¹²B in the p3/2–p1/2 shell model with pairing and quadrupole forces, spin 2

¹²B is modelled as three protons and five neutrons outside an inert ⁴He core, in the finite basis of the orbits 0p3/2 and 0p1/2 at ε = 0 and 3 MeV. They interact only through isovector pairing of time-reversed states, with G = 1 MeV (so that a J = 0 pair in one orbit gains (j + ½)G), and the force −1.5 MeV·(r₁r₂/b²)² P₂(cos θ₁₂) between distinct nucleons, for oscillator orbitals of length b. Bound E, the lowest of the 9 levels with spin I = 2.

After allowing for any numerical error, bounds are rounded outwards (lower ones down, upper ones up). Gaps come from the printed numbers.

Diagonal elements of the interaction V, in MeV:
p3/2–p3/2, J = 0…3: −3.88, −0.38, 1.13, −0.38
p3/2–p1/2, J = 1, 2: −1.88, −0.38 (T = 0) and 1.88, 0.38 (T = 1)
p1/2–p1/2, J = 0, 1: −1.00, 0
Between J = 0 pairs in p3/2, p1/2, V ≈ [−3.88, −4.07; −4.07, −1.00].

Average over all determinants of protons (p3/2)³, neutrons (p3/2)⁴ (p1/2)¹. Pair counts times means of the unrounded V, isospin 0 then 1, are 7.5·(−0.375) + 13.5·0.292 for p3/2–p3/2 and 1.5·(−0.938) + 5.5·0.938 for p3/2–p1/2. With Σε = 3, this centroid, taken without regard to spin, is 7.88.

H is the sum over 28 pairs of V + (ε₁ + ε₂)/7, whose lowest eigenvalues, with their (J, T), are at least −6.483 (0, 1), −3.474 (1, 0), −0.376 (3, 0) and −0.109 (2, 1). So E ≥ 28·(−6.483) ≥ −181.53. By Yang's bound one pair state holds at most 8·6/(2·12) = 2 pairs, so filling the multiplets gives E ≥ 6·(−6.483) + 6·(−3.474) + 14·(−0.376) + 2·(−0.109) ≥ −65.23.

Minimizing ⟨H⟩ over two-body density matrices that obey necessary conditions gives a lower bound. Coupled to good angular momentum, the matrix has 15 entries, with ⟨I²⟩ = 6 (which fixes the spin only on average) and ⟨T²⟩ ≥ 2. D, Q and G require ⟨O†O⟩ ≥ 0 for O = aa, a†a† and a†a, and T1 and T2 require ⟨O†O + OO†⟩ ≥ 0 for a†a†a† and a†a†a, in blocks labelled by the rank and isospin of O. Where a row's optimum clearly violates a block not yet imposed, one is named. The last row gives up isospin averaging, to fix exactly Z = 3 valence protons.
conditions | blocks, largest size | E ≥ | gap | violated eigenvalue | time
D | 6, 3 | −88.65 | 4079% | G(1, 0): −4.0 | 10 ms
DQ | 12, 3 | −11.28 | 729% | G(1, 0): −0.91 | 20 ms
DG | 14, 4 | −3.04 | 373% | Q(1, 0): −0.18 | 30 ms
DQG | 20, 4 | 0.13 | 235% | T2(1/2, 1/2): −0.16 | 30 ms
+T1 | 27, 5 | 0.13 | 235% | T2(1/2, 1/2): −0.16 | 40 ms
+T2 | 36, 17 | 1.63 | 171% | – | 70 ms
+sharp Z | 40, 33 | 4.77 | 35% | – | 0.2 s
From above, diagonalization (15 states, 20 ms) gives 5.57. So 4.77 ≤ E ≤ 5.57 MeV, with the lower bound from the +sharp Z row, whose own certificate isn't printed. Gaps to that upper bound are shares of 2.31 MeV, the trial state's gain below the centroid.

In the trial state, the DQG certificate's squares make up its gap of 5.44 MeV (G 69%, Q 31%). Of its 8 G blocks, these matter most. Listed, from unrounded values, are the lowest eigenvalue at the DQ optimum, the MeV lost if the block is dropped, its squares' value in the trial state, and the main transitions in its leading square.
block | eigenvalue | loss | value | transitions
(1, 0) | −0.91 | 6.2 | 2.86 | 57% p1/2→p3/2, 23% p3/2→p1/2, 10% p1/2→p1/2
(2, 0) | −0.26 | 0.76 | 0.87 | 64% p1/2→p3/2, 36% p3/2→p1/2

The orbits' occupations (uncertified), and the number of pairs in the fullest J = 0 isotriplet:
optimum | p3/2 | p1/2 | pairs
DQ | 5.88 | 2.12 | 4.50
DQG | 5.76 | 2.24 | 2.81
+T1 | 5.76 | 2.24 | 2.81
+T2 | 6.00 | 2.00 | 2.34
diagonalization | 6.41 | 1.59 | 2.12

The lowest level of each of these spins, with the same H, has these two lower bounds and upper bound:
I | DQG | +T2, proton number fixed exactly | E ≤
0 | −3.60 | 3.64 | 4.76
1 | −2.36 | 2.99 | 4.44
2 | 0.13 | 4.77 | 5.57
3 | 4.17 | 8.95 | 9.28
4 | 11.22 | 15.74 | 15.76
These figures can't order I = 0 against I = 1. Above the I = 1 level, I = 2 lies at 0.33 to 2.58, I = 3 lies at 4.51 to 6.29 and I = 4 lies at 11.30 to 12.77 MeV.